Ground-space overlaps and the gap of a 4-state chain with a matrix-product ground state

On an infinite chain with the states |0⟩, |1⟩, |2⟩, |3⟩, Ω has amplitudes ⋯A(s₁)A(s₂)⋯, where
A(0) = [[1,1], [−1,−1]]
A(1) = [[1,1], [0,2]]
A(2) = [[0,1], [1,−1]]
A(3) = [[2,1], [1,2]]
In H = Σhᵢ, each h projects 2 adjacent sites on the kernel of their density matrix in Ω. Bound the bulk gap Δ.

All bounds are rounded outwards (lower ones down, upper ones up). Percentages come from the printed bounds.

The entries of A(s₁)A(s₂) give the 2-site states that occur in Ω:
(1,1): |01⟩ + |02⟩ + 3|03⟩ + |11⟩ + |12⟩ + 3|13⟩ − |20⟩ + |22⟩ + |23⟩ + |30⟩ + 2|31⟩ + |32⟩ + 5|33⟩
(1,2): 3|01⟩ + 3|03⟩ + 3|11⟩ + 3|13⟩ − |20⟩ + 2|21⟩ − |22⟩ + 2|23⟩ + |30⟩ + 4|31⟩ + |32⟩ + 4|33⟩
(2,1): −|01⟩ − |02⟩ − 3|03⟩ − 2|10⟩ + 2|12⟩ + 2|13⟩ + 2|20⟩ + |21⟩ − |22⟩ + |23⟩ − |30⟩ + |31⟩ + 2|32⟩ + 4|33⟩
(2,2): −3|01⟩ − 3|03⟩ − 2|10⟩ + 4|11⟩ − 2|12⟩ + 4|13⟩ + 2|20⟩ − |21⟩ + 2|22⟩ − |23⟩ − |30⟩ + 5|31⟩ − |32⟩ + 5|33⟩
They span 4 of 16 dimensions. Products of length 1 span all 2×2 matrices and 2 sites have exactly 4 zero-energy states. So on any longer stretch those differ only by their end indices, and Ω is the infinite chain's only one.

Lower bounds. Let εₘ be the least nonzero level of m consecutive terms with open ends. Terms more than 1 apart commute, so their products are ≥ 0, and ‖h‖ ≤ 1. Squaring the block and adding its translates, as Knabe did, then gives Δ ≥ (mεₘ − 1)/(m − 1), which no length below makes positive. Gosset and Mozgunov's weights j(m + 1 − j) on the terms give (25/21)(ε₄ − 1/5) at m = 4. A semidefinite program also finds a γ for which H² − γH splits into positive m-term pieces and positive distant products, so Δ ≥ γ.
m | largest matrix | εₘ ≥ | Gosset–Mozgunov | unknowns in the program | γ | seconds
2 | 63 | 0.4016 | none | 67 | 0.144 | 0.07
3 | 255 | 0.2840 | none | 1771 | 0.234 | 4
4 | 1023 | 0.2497 | 0.0591 | – | not run | 1

The transfer map E(X) = ΣA(s)XA(s)ᵀ is [[6,4,4,4], [1,5,1,2], [1,1,5,2], [3,2,2,10]] on X₁₁,X₁₂,X₂₁,X₂₂. From (x − 4)³(x − 14) = 0 its top eigenvalue is λ = 14, with left eigenvector L = [[1,1], [1,2]] and right R = [[12,5], [5,14]]. The next in modulus is 4, so the correlation length is 0.798.

Inner products of n-site ground states are entries of Eⁿ:
E²: [[56,56,56,80], [18,34,18,36], [18,18,34,36], [52,44,44,120]]
E³: [[688,720,720,1248], [268,332,268,536], [268,268,332,536], [760,712,712,1584]]
E⁴: [[9312,9568,9568,18112], [3816,4072,3816,7632], [3816,3816,4072,7632], [10736,10480,10480,21728]]
They fix δ = ‖G_XY G_YZ − G_XYZ‖, where G projects on the zero-energy states of adjacent stretches X, Y, Z. Following Fannes, Nachtergaele and Werner, cover the chain by blocks XY of m terms, s = |X| = |Z| sites apart. Each is at least εₘ(1 − G), and those projectors add up to an operator with gap at least 1 − 2δ. Averaging over the s placements gives Δ ≥ (s/m)εₘ(1 − 2δ):
2+1+2 sites: δ ≤ 0.579, no bound
2+2+2 sites: δ ≤ 0.272, Δ ≥ (2/3)·0.2840·0.456 ≥ 0.0863
3+2+3 sites: δ ≤ 0.234, Δ ≥ (3/4)·0.2497·0.532 ≥ 0.0996
Nachtergaele's martingale method instead sorts an excitation by the leftmost site Z at which it leaves the ground space. If YZ has n sites and m terms, X is infinite and δ√n < 1, then Δ ≥ εₘ(1 − δ√n)²/m:
∞+2+1 sites: δ ≤ 0.308, δ√3 ≤ 0.534, Δ ≥ 0.4016·0.466²/2 ≥ 0.0436
∞+3+1 sites: δ ≤ 0.131, δ√4 ≤ 0.262, Δ ≥ 0.2840·0.738²/3 ≥ 0.0515
∞+4+1 sites: δ ≤ 0.0498, δ√5 ≤ 0.112, Δ ≥ 0.2497·0.888²/4 ≥ 0.0492

One site has density matrix [[36,−38,2,−55], [−38,224,9,288], [2,9,28,40], [−55,288,40,412]]/700. A single mode Σₓe^(ikx)(Oₓ − ⟨O⟩)Ω is orthogonal to Ω, so Δ is at most its energy f/S, where f and S are the Fourier sums over all x of ⟨O₀†HOₓ⟩ and of the connected Cₓ = ⟨O₀†Oₓ⟩. Cₓ and S come from unrounded values. The 9 best distinct bounds from the |s⟩⟨t|, with k the best multiple of π/2 or π/3 for each O:
O | ⟨O⟩ | C₀, C₁, C₂ | f | k | S | Δ ≤
|0⟩⟨0| | 9/175 | 0.0488, −81/30625, −0.00133 | 0.0539 − 0.0328 cos k | 0 | 0.0391 | 0.540
|0⟩⟨1| | −19/350 | 0.317, 0.0122, 0.00361 | 0.4153 − 0.1037 cos k | 0 | 0.3516 | 0.887
|0⟩⟨3| | −11/140 | 0.582, 19/3920, 19/13720 | 0.710 − 0.254 cos k | 0 | 0.596 | 0.766
|1⟩⟨2| | 9/700 | 0.0398, 0.00443, 0.00197 | 0.05056 − 0.007510 cos k | 0 | 0.05499 | 0.783
|2⟩⟨0| | 1/350 | 0.0514, −0.00348, −0.000526 | 0.06691 − 0.02909 cos k | 0 | 0.04352 | 0.870
|2⟩⟨1| | 9/700 | 0.320, 0.00443, 0.00197 | 0.4115 − 0.09751 cos k | 0 | 0.3350 | 0.938
|3⟩⟨0| | −11/140 | 0.0453, 19/3920, 19/13720 | 0.0551 − 0.00921 cos k | 0 | 0.0588 | 0.781
|3⟩⟨2| | 2/35 | 9/245, 39/4900, 0.00446 | 0.04554 + 0.0005304 cos k | 0 | 414/6125 | 0.682
|3⟩⟨3| | 103/175 | 0.242, 0.0268, 0.0113 | 0.3383 − 0.03686 cos k | 0 | 0.3317 | 0.909
Optimizing a plane wave of one tensor that replaces the A's on 1, 2, 3, 4 sites (12, 48, 192, 768 parameters, 4 s) gives Δ ≤ 0.260, 0.258, 0.258, 0.258 at k = 0.

So 0.234 ≤ Δ ≤ 0.258, a width of 9.3% of the upper bound. Overlapping blocks reach 39% of the upper bound, and the martingale method 20%.